Delsarte–Yudin bounds for 120 pure states on ℂP² with the Riesz repulsion 1/r⁴

N = 120 pure states of a system with 3 levels act as classical particles. Unit vectors x and y have the distance r = √(1 − |⟨x,y⟩|²). The energy E sums 1/r⁴ over all 7140 pairs, and E₀ is its minimum.

Bounds are rounded outwards (lower ones down, upper ones up) after allowing for numerical error, which can move even a round value. Gaps come from the printed bounds, and shares of the gap are rounded so that they add up.

With t = |⟨x,y⟩|², a pair has f(t) = 1/(1 − t)². The zonal polynomials of ℂP² are P₁ = (3t − 1)/2, P₂ = (10t² − 8t + 1)/3, P₃ = (35t³ − 45t² + 15t − 1)/4, P₄ = (126t⁴ − 224t³ + 126t² − 24t + 1)/5, P₅ = (462t⁵ − 1050t⁴ + 840t³ − 280t² + 35t − 1)/6, P₆ = (1716t⁶ − 4752t⁵ + 4950t⁴ − 2400t³ + 540t² − 48t + 1)/7, … By the addition theorem, each structure factor S_k = 1 + (1/60) Σ_pairs P_k(t) is a sum of squares. For h = Σ c_k P_k,
E = 7200 c₀ − 60 h(1) + Σ_pairs (f − h) + 60 Σ_(k≥1) c_k S_k,
so E₀ ≥ 7200 c₀ − 60 h(1) if h ≤ f and c₁, c₂, … ≥ 0.

Where should h touch f? The uniform moments are ⟨t^j⟩ = 1/3, 1/6, 1/10, 1/15, 1/21, 1/28, 1/36, … If S₁ to S_m vanished, a particle's 119 partners would have Σ t^j = 120⟨t^j⟩ − 1 = 39, 19, 11, 7, 33/7, 23/7, 7/3, … up to j = m. Rule m, the Gauss or Radau quadrature for these sums, puts w partners at each root t of a polynomial. As f's derivatives are nonnegative, its Hermite interpolant there is an h ≤ f. Each has c_k ≥ 0, and proves E₀ ≥ 60 Σ w f. The last column is the rule's own 1 + Σ w P_(m+1)(t), which no real configuration can make negative. All entries are calculated from the unrounded t and w.
m | polynomial | t (w) | f(t) | lower bound | S_(m+1)
1 | 119t − 39 | 0.328 (119) | 2.213 | 15798 | −21
2 | t(39t − 19) | 0 (38.95), 19/39 (80.05) | 1.000, 3.803 | 20600 | −15
3 | 185t² − 142t + 17 | 0.148 (73.67), 0.619 (45.33) | 1.379, 6.894 | 24846 | −7.6
4 | t(17t² − 16t + 3) | 0 (18.67), 0.258 (69.53), 0.683 (30.8) | 1.000, 1.819, 9.931 | 27059 | −5.2
5 | 49t³ − 57t² + 17t − 1 | 0.078 (42.93), 0.364 (53.75), 0.722 (22.32) | 1.176, 2.471, 12.92 | 28293 | −1.4
6 | t(28t³ − 35t² + 12t − 1) | 0 (8), 0.123 (43.45), 0.397 (47.02), 0.730 (20.53) | 1.000, 1.301, 2.749, 13.70 | 28499 | 2.7
At m = 7, 84t⁴ − 56t³ − 21t² + 14t − 1 has a root outside (0, 1). Rule 6 has S₈ = 4.5, S₉ = −3.5, S₁₀ = 1.6, S₁₁ = 1.3, S₁₂ = 1.2.

For an explicit h of degree 5, round the nodes to 0.08, 0.08, 0.36, 0.36, 0.72, 0.72 (doubled where h is tangent). Calculated unrounded and shown to 5 decimals, f's divided differences are
order 0: 1.18147, 1.18147, 2.44141, 2.44141, 12.7551, 12.7551
order 1: 2.56842, 4.49976, 7.62939, 28.64915, 91.10787
order 2: 6.89762, 11.17728, 58.38822, 173.49644
order 3: 15.2845, 73.7671, 319.74503
order 4: 91.37907, 384.34052
order 5: 457.75227
h = 1.18147 + 2.56842(t − 0.08) + 6.89762(t − 0.08)² + 15.2845(t − 0.08)²(t − 0.36) + 91.37907(t − 0.08)²(t − 0.36)² + 457.75227(t − 0.08)²(t − 0.36)²(t − 0.72)
= 0.78736 + 8.8597t − 72.48808t² + 339.89013t³ − 641.02457t⁴ + 457.75227t⁵
= 4.71101 + 16.83097 P₁ + 25.58468 P₂ + 24.85922 P₃ + 15.84609 P₄ + 5.94483 P₅.
Here f − h = (t − 0.08)²(t − 0.36)²(t − 0.72)² f⁽⁶⁾(ξ)/720 ≥ 0, h(1) = 93.7768 and E₀ ≥ 28292.

Rule 6 violates S₉ ≥ 0. Linear programs go further, with h ≤ f proved in interval arithmetic.
degree | k > 6 held at S_k ≈ 0 | nearest shells t (w) with w ≥ 0.01, uncertified | lower bound | next S_k ≤ −0.002 (k ≤ 22) | seconds
9 | 9 | 0.175 (33.42), 0.411 (42.44), 0.732 (20.08) | 28533 | S₁₀ = −1.7 | 0.04
10 | 9, 10 | 0.242 (27.7), 0.429 (35.84), 0.733 (19.71) | 28555 | S₁₃ = −0.12 | 0.06
13 | 9, 10, 13 | 0.243 (27.62), 0.429 (35.73), 0.733 (19.71) | 28555 | – | 0.07

The best of 795 numerical descents has, numerically, 120 inequivalent sites, with t from 2×10⁻⁵ to 0.793. Its verified energy gives 28555 ≤ E₀ ≤ 28773. Relative to the upper bound, the gap is 45% at degree 1, 28% at 2, 14% at 3, 6.0% at 4, 1.7% at 5, 0.95% at 6, 0.83% at 9, 0.76% at 10 and 0.76% at 13.

Of the remaining gap of 218, Σ (f − h) supplies 52.1% (all shares are uncertified, and from unrounded values). Here the trial's pairs are assigned to the relaxed optimum's nearest shell in t:
r | partners, relaxed | partners, trial | share of gap
0.517 | 19.7 | 20.3 | 42.9%
0.755 | 35.7 | 34.32 | 8.1%
0.870 | 27.6 | 26.8 | 0.8%
0.960 | 32.0 | 32 | 0.3%
0.999 | 3.93 | 5.58 | under 0.1%
The S_k supply 47.9%, with 7.5% from those that the next table leaves out. Forbidding P_k at degree 13 adds the last column to the relative gap. A 0 means zero within the solvers' tolerance.
k | c_k | relaxed S_k | trial S_k | share of gap | loss
1 | 18.2 | 0 | 7.6×10⁻⁵ | under 0.1% | 67%
2 | 29.1 | 0 | 0.00028 | 0.2% | 39%
4 | 22.4 | 0 | 0.0095 | 5.9% | 11%
5 | 11.4 | 0 | 0.030 | 9.4% | 4.9%
6 | 3.19 | 0 | 0.23 | 20.3% | 0.50%
7 | 0 | 3.5 | 3.4 | 0% | 0
8 | 0 | 1.9 | 1.1 | 0% | 0
9 | 0.445 | 0 | 0.38 | 4.6% | 0.19%

No slack term can exceed the gap, so a ground state has every r ≥ 0.24 (by interval bounds on the last f − h; the trial's least is 0.455) and S₁ ≤ 218/(60c₁) ≤ 0.20.